The anatomy of a DQG certificate for the acetaldehyde enolate ion (H₂CCHO⁻), (6e, 6o)

The model geometry is planar Cs, with these bond lengths in Å: C1–C2 1.39; C2–O 1.25; C1–H1 1.09; C1–H2 1.09; C2–H3 1.14. Angles: O–C2–C1 131°, H1–C1–C2 121°, H2–C1–C2 121°, H3–C2–C1 111°. Dihedral: H1–C1–C2–O 0°. H is the Coulomb Hamiltonian of 6 electrons in the 6 natural orbitals of a ¹A′ CASSCF/def2-SVP solution, with 9 inner orbitals (8 a′, 1 a″) kept full. This finite model is defined by its integrals in double precision, and its lower bounds say nothing about the continuum.

Orbitals (Cs labels; main atomic weights):
1 (a′): σ(C1–H1); H1 1s 46%, C1 2p 40%
2 (a′): σ(C2–O); O 2p 61%, C2 2p 25%
3 (a″): π(C2–O); O 2p 79%, C2 2p 14%
4 (a″): π*(C1–C2, C2–O); C2 2p 46%, O 2p 18%, non-valence 21%
5 (a′): σ*(C2–O); C2 2p 27%, O 2p 23%, C2 2s 22%, non-valence 10%
6 (a′): σ*(C1–H1); H1 1s 46%, C1 2p 26%

The determinant Φ with occupations |222000⟩ lies at −152.1725 hartree. E is H's lowest singlet eigenvalue, in millihartree (mEh) from there, and −E will be called the correlation energy. Which spin and symmetry blocks of the D, Q and G conditions carry the lower bound, and which squares hold its slack?

Energy bounds are rounded outwards (lower ones down, upper ones up). The gaps and percentages that follow come from the printed numbers, except the channels' shares in Φ and Ψ, which are rounded to add up to 100%.

⟨H⟩ is linear in the one- and two-electron density matrices (the moments), so its minimum under conditions that every state obeys is a lower bound, here certified in interval arithmetic. The minimizing moments are called the optimum. With annihilators a, occupations n = a†a and their total N, ⟨B†B⟩ ≥ 0 for any linear combination B of monomials aa (D), a†a† (Q) or a†a (G). For aaa (T1) or a†aa (T2), the three-electron terms cancel in ⟨B†B + BB†⟩ ≥ 0. T2′ is ⟨B†B + CC†⟩ ≥ 0, where C is of type a†aa and B adds single annihilators to it. The moments are spin-invariant, and obey the sum rules ⟨X(N − 6)⟩ = ⟨XS_z⟩ = 0 for X = 1 or a†a. So the 6 electrons form 6 singlet and 9 triplet pairs, as do the 6 holes. The singlet operators are P(p,q) = (a_p↑a_q↓ + a_q↑a_p↓)/√2, P(p,p) = a_p↑a_p↓ and C(p,q) = (a†_p↑a_q↑ + a†_p↓a_q↓)/√2, and the triplets are represented by R(p,q) = a_p↑a_q↑ and M(p,q) = a†_p↑a_q↓. Each condition thus splits into a singlet and a triplet channel, which are matrices with a row for each operator.

Full CI (95 ¹A′ functions) gives a state Ψ with the leading weights |222000⟩ 0.965, |220200⟩ 0.011, |211110⟩ 0.0092, |022002⟩ 0.0067, |202020⟩ 0.0040, |022011⟩ 0.0011 and occupations 1.983, 1.980, 1.966, 0.034, 0.020, 0.017. Ψ proves E ≤ −73.6598 and is numerically exact, so a lower bound's gap to that is its own slack. DQG gives E ≥ −74.974 in 0.05 s, a gap of 1.3142 mEh, or 1.8% of the correlation energy.

The multipliers found write H − L = Σ w B†B, with L the bound and w ≥ 0 in mEh, up to the sum rules and the spin average. So in Φ the squares add up to −L = 74.974 mEh. These are the largest, with the leading terms of each normalized B (all such details are uncertified).
block | terms of B that annihilate Φ | its other terms | w | ⟨B†B⟩ in Φ | product
G singlet A′ | 0.52 C(2,5) + 0.39 C(6,6) − 0.38 C(3,4) + … | 0.42 C(1,1) − 0.23 C(2,2) − 0.19 C(3,3) − 0.10 C(4,3) + 0.07 C(5,2) + … | 1924 | 0.015 | 28.9
G singlet A′ | 0.71 C(2,5) − 0.33 C(6,6) + 0.20 C(2,6) + … | −0.35 C(1,1) + 0.23 C(2,2) + 0.12 C(3,3) − 0.09 C(4,3) + 0.06 C(5,2) + … | 1133 | 0.012 | 13.6
G singlet A′ | 0.96 C(1,6) − 0.23 C(1,5) + … | 0.09 C(6,1) − 0.02 C(5,1) + … | 877 | 0.0084 | 7.37
G triplet A′ | 0.71 M(2,5) − 0.49 M(3,4) − 0.30 M(1,6) + … | 0.06 M(4,3) − 0.06 M(5,2) + 0.02 M(6,1) − 0.01 M(6,2) | 688 | 0.0085 | 5.85
That is 74% of the sum.

In Ψ they add up to the gap, and the bound would be exact if every B annihilated Ψ. These are the largest there.
block | terms of B that annihilate Φ | its other terms | w | ⟨B†B⟩ in Ψ | product
G singlet A′ | 0.52 C(2,5) + 0.39 C(6,6) − 0.38 C(3,4) + … | 0.42 C(1,1) − 0.23 C(2,2) − 0.19 C(3,3) − 0.10 C(4,3) + 0.07 C(5,2) + … | 1924 | 0.00017 | 0.327
G singlet A′ | 0.88 C(3,4) + 0.35 C(2,5) − 0.17 C(5,5) + … | −0.17 C(2,2) + 0.09 C(1,1) + 0.08 C(3,3) + 0.06 C(4,3) − 0.06 C(5,2) + … | 455 | 0.00042 | 0.191
G singlet A′ | 0.71 C(2,5) − 0.33 C(6,6) + 0.20 C(2,6) + … | −0.35 C(1,1) + 0.23 C(2,2) + 0.12 C(3,3) − 0.09 C(4,3) + 0.06 C(5,2) + … | 1133 | 0.00015 | 0.170
G singlet A″ | 0.53 C(2,4) + 0.46 C(4,5) − 0.43 C(3,5) + … | none above 0.01 | 561 | 0.00021 | 0.118
That is 61% of the sum.

Each channel's share of those two sums, over all its squares before rounding, and the bound without it:
channel | rows | in Φ | in Ψ | E ≥ without it | factor on the gap
D singlet | 21 | 5% | 3% | −76.45 | ×2.12
D triplet | 15 | < 1% | 2% | −75.007 | ×1.03
Q singlet | 21 | 8% | 5% | −76.38 | ×2.07
Q triplet | 15 | < 1% | 2% | −75.034 | ×1.05
G singlet | 36 | 71% | 75% | −229.1 | ×118
G triplet | 36 | 16% | 13% | −77.52 | ×2.94

Without the G singlet, the optimum violates G, for example on orbitals 2 [σ(C2–O)], 3 [π(C2–O)], 4 [π*(C1–C2, C2–O)] and 5 [σ*(C2–O)]. Take B₁ = a†₄↑a₃↑, B₂ = a†₃↓a₄↓ and B₃ = a†₂↑a₅↑.
rounded mean of | Ψ | optimum
B₁†B₁ = n₃↑(1−n₄↑) = n₃↑ − n₃↑n₄↑ | 0.983 | 0.953
B₂†B₂ = (1−n₃↓)n₄↓ = n₄↓ − n₃↓n₄↓ | 0.016 | 0.047
B₃†B₃ = (1−n₂↑)n₅↑ = n₅↑ − n₂↑n₅↑ | 0.009 | 0.045
B₁†B₂ = a†₃↑a₄↑a†₃↓a₄↓ = a†₃↑a†₃↓a₄↓a₄↑ | −0.106 | −0.209
B₁†B₃ = a†₃↑a₄↑a†₂↑a₅↑ = −a†₂↑a†₃↑a₅↑a₄↑ | 0.038 | 0.199
B₂†B₃ = a†₄↓a₃↓a†₂↑a₅↑ = −a†₂↑a†₄↓a₅↑a₃↓ | −0.007 | 0.000
For B = B₁ + 2B₂ − 2B₃, the last column gives ⟨B†B⟩ = 0.953 + 4×0.047 + 4×0.045 − 4×0.209 − 4×0.199 − 8×0.000 = −0.311, against 0.563 in Ψ.

Without the G triplet, the optimum violates G, for example on orbitals 1 [σ(C1–H1)], 3 [π(C2–O)], 4 [π*(C1–C2, C2–O)] and 6 [σ*(C1–H1)]. Take B₁ = a†₄↑a₃↓, B₂ = a†₃↑a₄↓ and B₃ = a†₁↑a₆↓.
rounded mean of | Ψ | optimum
B₁†B₁ = n₃↓(1−n₄↑) = n₃↓ − n₃↓n₄↑ | 0.9783 | 0.9777
B₂†B₂ = (1−n₃↑)n₄↓ = n₄↓ − n₃↑n₄↓ | 0.0120 | 0.0146
B₃†B₃ = (1−n₁↑)n₆↓ = n₆↓ − n₁↑n₆↓ | 0.0077 | 0.0080
B₁†B₂ = a†₃↓a₄↑a†₃↑a₄↓ = −a†₃↑a†₃↓a₄↓a₄↑ | 0.1064 | 0.1180
B₁†B₃ = a†₃↓a₄↑a†₁↑a₆↓ = −a†₁↑a†₃↓a₆↓a₄↑ | −0.0017 | −0.0553
B₂†B₃ = a†₄↓a₃↑a†₁↑a₆↓ = −a†₁↑a†₄↓a₆↓a₃↑ | −0.0003 | −0.0003
For B = B₁ − 5B₂ + 4B₃, the last column gives ⟨B†B⟩ = 0.9777 + 25×0.0146 + 16×0.0080 − 10×0.1180 − 8×0.0553 + 40×0.0003 = −0.1397, against 0.3359 in Ψ.

Without the D singlet, the optimum violates D, for example on orbitals 3 [π(C2–O)], 4 [π*(C1–C2, C2–O)] and 6 [σ*(C1–H1)]. Take B₁ = a₃↓a₃↑, B₂ = a₄↓a₄↑ and B₃ = a₆↓a₆↑.
rounded mean of | Ψ | optimum
B₁†B₁ = n₃↑n₃↓ | 0.9781 | 0.9786
B₂†B₂ = n₄↑n₄↓ | 0.0118 | 0.0124
B₃†B₃ = n₆↑n₆↓ | 0.0073 | 0.0072
B₁†B₂ = a†₃↑a†₃↓a₄↓a₄↑ | −0.1064 | −0.1143
B₁†B₃ = a†₃↑a†₃↓a₆↓a₆↑ | −0.0011 | −0.0055
B₂†B₃ = a†₄↑a†₄↓a₆↓a₆↑ | 0.0003 | −0.0070
For B = B₁ + 6B₂ + 4B₃, the last column gives ⟨B†B⟩ = 0.9786 + 36×0.0124 + 16×0.0072 − 12×0.1143 − 8×0.0055 − 48×0.0070 = −0.2114, against 0.2485 in Ψ.

Without the Q singlet, the optimum violates Q, for example on orbitals 3 [π(C2–O)] and 4 [π*(C1–C2, C2–O)]. Take B₁ = a†₄↑a†₄↓ and B₂ = a†₃↑a†₃↓.
rounded mean of | Ψ | optimum
B₁†B₁ = (1−n₄↑)(1−n₄↓) = 1 − n₄↑ − n₄↓ + n₄↑n₄↓ | 0.9782 | 0.9795
B₂†B₂ = (1−n₃↑)(1−n₃↓) = 1 − n₃↑ − n₃↓ + n₃↑n₃↓ | 0.0119 | 0.0109
B₁†B₂ = a₄↓a₄↑a†₃↑a†₃↓ = a†₃↑a†₃↓a₄↓a₄↑ | −0.1064 | −0.1108
In the last column the cross term's size exceeds the Cauchy–Schwarz limit √(0.9795×0.0109) = 0.1033. For B = B₁ + 8B₂, ⟨B†B⟩ = 0.9795 + 64×0.0109 − 16×0.1108 = −0.0957, against 0.0374 in Ψ.

Dropping a single symmetry block of G gives these lower bounds, and factors on the gap.
symmetry | rows | singlet | triplet
A′ | 20 | −229.1 (×118) | −77.52 (×2.94)
A″ | 16 | −79.66 (×4.57) | −75.011 (×1.03)

Adding three-index channels to DQG, one at a time:
added | rows | E ≥ | gap closed | seconds
T1 doublet | 70 | −74.300 | 51% | 0.09
T1 quartet | 20 | −74.883 | 6.9% | 0.06
T2′ doublet | 222 | −73.7640 | 92% | 0.3
T2′ quartet | 90 | −74.299 | 51% | 0.09
all four | 402 | −73.7627 | 92% | 0.5